A quantum dot of eleven unit cubes in two layers

Layer 1:
A B C
D E F
G H I

Layer 2:
· · ·
J · ·
K · ·

Layers are stacked along z, with x to the right and y up the page. Bound the lowest eigenvalue λ of the continuum −∇² in the union of A to K, with ψ = 0 on its surface. How much does λ rise when one cube is removed?

Bounds, including those on each rise, are rounded outwards (lower ones down, upper ones up). Gaps and rises come from the printed bounds.

Enlarging the dot lowers λ, so the enclosing 3×3×2 box gives λ ≥ π²(1/9 + 1/9 + 1/4) ≥ 4.660. The ball of the same volume 11, with a radius just under 1.3797, lies lower too (Faber–Krahn), so λ ≥ π²/1.3797² ≥ 5.184. Along a wall-to-wall chord of length ℓ, the kinetic energy is at least π²/ℓ² per unit probability. Summed over the axis-parallel chords through a point, 1/ℓ² is 1/9 + 1/9 + 1/4 = 17/36 in D and G; 1/9 + 1/9 + 1 = 11/9 in A, B, C, E, F, H and I; 1/4 + 1/4 + 1 = 3/2 in J and K. So λ ≥ 17π²/36 ≥ 4.660.

A plane section, which costs at least its own lowest level (certified separately), can replace two of the chords. Each cube then pays for its section and for the chord normal to it.

normal | sections and their lower bounds | a cheapest cube | λ ≥
x | ADGJK 4.69; BEH, CFI 10.96 | A: 4.69 + π²/9 | 5.78
y | DEFJ, GHIK 9.35; ABC 10.96 | D: 9.35 + π²/9 | 10.44
z | ABCDEFGHI 2.19; JK 12.33 | D: 2.19 + π²/4 | 4.65

The inscribed 3×3×1 box ABCDEFGHI gives λ ≤ 11π²/9 ≤ 12.07. A better trial state mixes the normalized ground states of two boxes, each extended by zero: u₁ on ABCDEFGHI (3×3×1, level 12.07) and u₂ on DGJK (1×2×2, level 14.81). Where they overlap, (∫uᵢuⱼ, ∫∇uᵢ·∇uⱼ) is (0.174, 0.812) for u₁u₂. These are rounded to the safe side, and ψ = 5u₁ + 2u₂ has ∫ψ² ≥ 32.48 and ∫|∇ψ|² ≤ 377.23, so λ ≤ 11.62.

Hersch's method gives each shared face its own number p, and adds p∫ψ² over that face to the energy on one side and −p∫ψ² on the other, which changes nothing in total. Each cube then separates into intervals with these Robin coefficients at their ends (∞ at walls), and λ is at least the lowest cube's level. The table gives each interval's two coefficients and its ground state, with rounded constants and coordinates measured within the cube, and adds up the exact levels, each rounded down.

cube | x ends: ground state | y | z | level ≥
A | (∞, 0.2): sin(1.69x) | (−1.6, ∞): sinh(1.43(1−y)) | (∞, ∞): sin(πz) | 2.85 − 2.04 + 9.86 = 10.67
B | (−0.2, 1.1): sin(0.720(1−x) + 0.58) | (−1, ∞): (1−y) | (∞, ∞): sin(πz) | 0.51 + 9.86 = 10.37
C | (−1.1, ∞): sinh(0.553(1−x)) | (−0.7, ∞): sin(0.921(1−y)) | (∞, ∞): sin(πz) | −0.31 + 0.84 + 9.86 = 10.39
D | (∞, 0.9): sin(1.99x) | (0.3, 1.6): cos(1.18y − 0.25) | (∞, 1.7): sin(2.22z) | 3.97 + 1.39 + 4.94 = 10.30
E | (−0.9, 1.2): sinh(0.844(1−x) + 0.87) | (0.4, 1): cos(1.09y − 0.35) | (∞, ∞): sin(πz) | −0.72 + 1.19 + 9.86 = 10.33
F | (−1.2, ∞): sinh(0.790(1−x)) | (0.5, 0.7): cos(1.04y − 0.45) | (∞, ∞): sin(πz) | −0.63 + 1.08 + 9.86 = 10.31
G | (∞, 1): sin(2.03x) | (∞, −0.3): sin(1.35y) | (∞, 1.3): sin(2.12z) | 4.11 + 1.82 + 4.49 = 10.42
H | (−1, 1.2): sinh(0.970(1−x) + 1.1) | (∞, −0.4): sin(1.26y) | (∞, ∞): sin(πz) | −0.95 + 1.59 + 9.86 = 10.50
I | (−1.2, ∞): sinh(0.790(1−x)) | (∞, −0.5): sin(1.17y) | (∞, ∞): sin(πz) | −0.63 + 1.35 + 9.86 = 10.58
J | (∞, ∞): sin(πx) | (0.4, ∞): sin(1.79(1−y)) | (−1.7, ∞): sinh(1.55(1−z)) | 9.86 + 3.20 − 2.42 = 10.64
K | (∞, ∞): sin(πx) | (∞, −0.4): sin(1.26y) | (−1.3, ∞): sinh(0.978(1−z)) | 9.86 + 1.59 − 0.96 = 10.49

Hence λ ≥ 10.30, set by D, which falls short of the planes' 10.44. Subdividing tightens this. Each row below uses the optimal p on its grid for the lower bound, and Rayleigh–Ritz with piecewise triquadratic functions for the upper one. Graded parts grow as 1:3:5 from both ends.

parts per side | numbers p | functions | lower | upper | gap/upper | time
1 | 15 | 31 | 10.42 | 11.31 | 7.9% | 8 ms
2 equal | 192 | 447 | 10.62 | 11.17 | 4.9% | 30 ms
4 equal | 1824 | 4543 | 10.84 | 11.09 | 2.3% | 0.3 s
4 graded | 1824 | 4543 | 10.90 | 11.08 | 1.6% | 0.4 s
6 graded | 6480 | 16511 | 10.976 | 11.061 | 0.77% | 3.0 s

Removing a cube can only raise λ. The same method encloses the new level, here for seven of the cubes, favouring the well-occupied ones, beside the (uncertified) probability that each held before. Rises are measured from [10.976, 11.061].

removed | probability | lower | upper | rise
B | 5.1% | 11.46 | 11.67 | 3.6% to 6.4%
D | 29% | 13.24 | 13.29 | 19% to 22%
E | 23% | 13.72 | 13.90 | 24% to 27%
F | 3.4% | 11.20 | 11.42 | 1.2% to 4.1%
G | 15% | 12.33 | 12.44 | 11% to 14%
H | 9.4% | 12.29 | 12.51 | 11% to 14%
I | 1.2% | 11.07 | 11.27 | 0.081% to 2.7%